Zero-point energy of FSN with the exact kinetic energy

In FSN, let ρ₁ and ρ₂ be the vectors from the central S to F and N, in units of 1.668 and 1.44 Å, and θ the angle between them. Put uᵢ = 1/|ρᵢ|, zᵢ = 1 − uᵢ and d = cos θ + 0.446. With the commonest isotopes and the centre of mass removed, in cm⁻¹,

H = −0.3189∇₁² − 0.5806∇₂² − (0.4353∇₁ + 0.5043∇₂)² + V₁ + V₂ + (0.3189u₁² + 0.5806u₂²)(36700d² + 6400d³) + W,
V₁ = 197000z₁² − 221000z₁³ + 6000000z₁⁶,
V₂ = 602000z₂² − 665000z₂³ + 20000000z₂⁶,
W = 34000z₁z₂ + 4100z₁u₁d − 15000z₂u₂d.

The potential was fitted to B3LYP/def2-TZVPP gradients near equilibrium, except for the sixth powers, which were added to keep each Vᵢ above most of its quadratic term. The rounded numbers define H. Bound the lowest of its levels E₀ ≤ E₁ ≤ … with zero angular momentum. All claims are about this model, not about experiment.

Bounds, including any figure marked "at least", are rounded outwards (lower ones down, upper ones up), and the coefficients of inequalities in the safe direction. Gaps and percentages come from the printed bounds.

Three steps lead to a solvable operator below H. The term with the sum of gradients is the central S atom's kinetic energy, which is nonnegative and is dropped. By Sturm's theorem V₁ ≥ 162000z₁² and V₂ ≥ 500000z₂². And completing squares, 34000z₁z₂ ≥ −14900z₁² − 19400z₂², 4100z₁u₁d ≥ −2450z₁² − 5400·0.3189u₁²d² and −15000z₂u₂d ≥ −18000z₂² − 5400·0.5806u₂²d².

At zero angular momentum ψ depends only on the lengths ρᵢ and on c = cos θ, and on ρ₁ρ₂ψ each −∇ᵢ² acts as −∂²/∂ρᵢ² + uᵢ²L², with L² = −∂_c(1 − c²)∂_c. What is left therefore separates, since both bonds see the same angular operator L² + 31300d² + 6400d³. Its lowest levels λ are at least 157.36, 471.88 and 784.19, as found in Legendre polynomials with the potential among high degrees replaced by its minimum.

Each bond is then a Kratzer problem k(−∂²/∂ρ² + λu²) + Dz², with levels D(1 − g/n²) for g = D/k and n = v + ½ + √(g + λ + ¼), v = 0, 1, …. For S–F, k = 0.3189 and D = 162000 − 14900 − 2450 = 144650, so g ≈ 453590 and the lowest has n − √g ≈ 0.617000 and an energy of at least 264.67. For S–N, k = 0.5806 and D = 500000 − 19400 − 18000 = 462600, so g ≈ 796762 and the lowest has n − √g ≈ 0.588281 and an energy of at least 609.15. Adding the two bonds' energies at the same λ, for quanta (v₁, v₂, angular), gives E₀ ≥ 873.82 from (0, 0, 0), E₁ ≥ 1155.91 from (0, 0, 1), E₂ ≥ 1301.24 from (1, 0, 0) and E₃ ≥ 1435.75 from (0, 0, 2) (200 ms).

That bound on E₀ is 337 under the best upper bound below, or 28% of E₀. In the best trial state below (uncertified), the central atom's kinetic energy accounts for 191 of it, the lowered stretching curves for 86 and the cross terms for 47; the other 13 is gained by relaxing the state.

Temple's inequality needs a bound on E₁ above E₀ ≈ 1210.9, and 1155.91 is below it. Call the separable operator H₀. The levels of H₀ + t(H − H₀) rise with t, so a lower bound at one t holds at all larger t, and for H. If at some t a level's Ritz value is under the known bound on the next, Lehmann's method bounds that level and all lower ones from below. Starting from the separable state (0, 0, 2), with 520 functions (33 s):

t | known | Ritz value of the level beneath, at this t | new bounds
0.22 | E₃ ≥ 1435.75 | 1422.9 | E₂ ≥ 1422.9
0.56 | E₂ ≥ 1422.9 | 1403.9 | E₁ ≥ 1403.9

Now take ρ₁^623.1 exp(−622ρ₁) ρ₂^850 exp(−849ρ₂) (1 − cos θ)^95(1 + cos θ)^36 times a polynomial in ρ₁, ρ₂ and cos θ. All integrals are rational multiples of its norm (4.4 s). The Ritz energy ε is an upper bound, and with E₁ ≥ 1403.9 and the variance σ², Temple's lower bound is ε − σ²/(1403.9 − ε), provided that the denominator is positive.

degree | functions | ε | σ² | Temple's bound | gap/E₀
0 | 1 | 1224 | 19870 | 1113 | 9.2%
2 | 10 | 1211.8 | 1788 | 1202.4 | 0.78%
4 | 35 | 1210.98 | 103.3 | 1210.43 | 0.045%
6 | 84 | 1210.942 | 4.745 | 1210.916 | 0.0021%
8 | 165 | 1210.9403 | 0.3363 | 1210.9384 | 0.00016%
10 | 286 | 1210.94016 | 0.03584 | 1210.93996 | 1.7×10⁻⁵%

So 1210.93996 ≤ E₀ ≤ 1210.94016 for FSN. The harmonic frequencies of this H are 1414.35, 642.29 and 374.18, and half their sum, 1215.41, is too high by at least 4.4. The best state has ⟨z₁⟩ = 0.00312, ⟨z₂⟩ = 0.00225 and ⟨d⟩ = −0.0016, uncertified.

Gaps and ratios use the printed bounds unless stated. Intermediate decimals and uncertified values are each rounded from full precision. The final lower bound is the row of degree 10.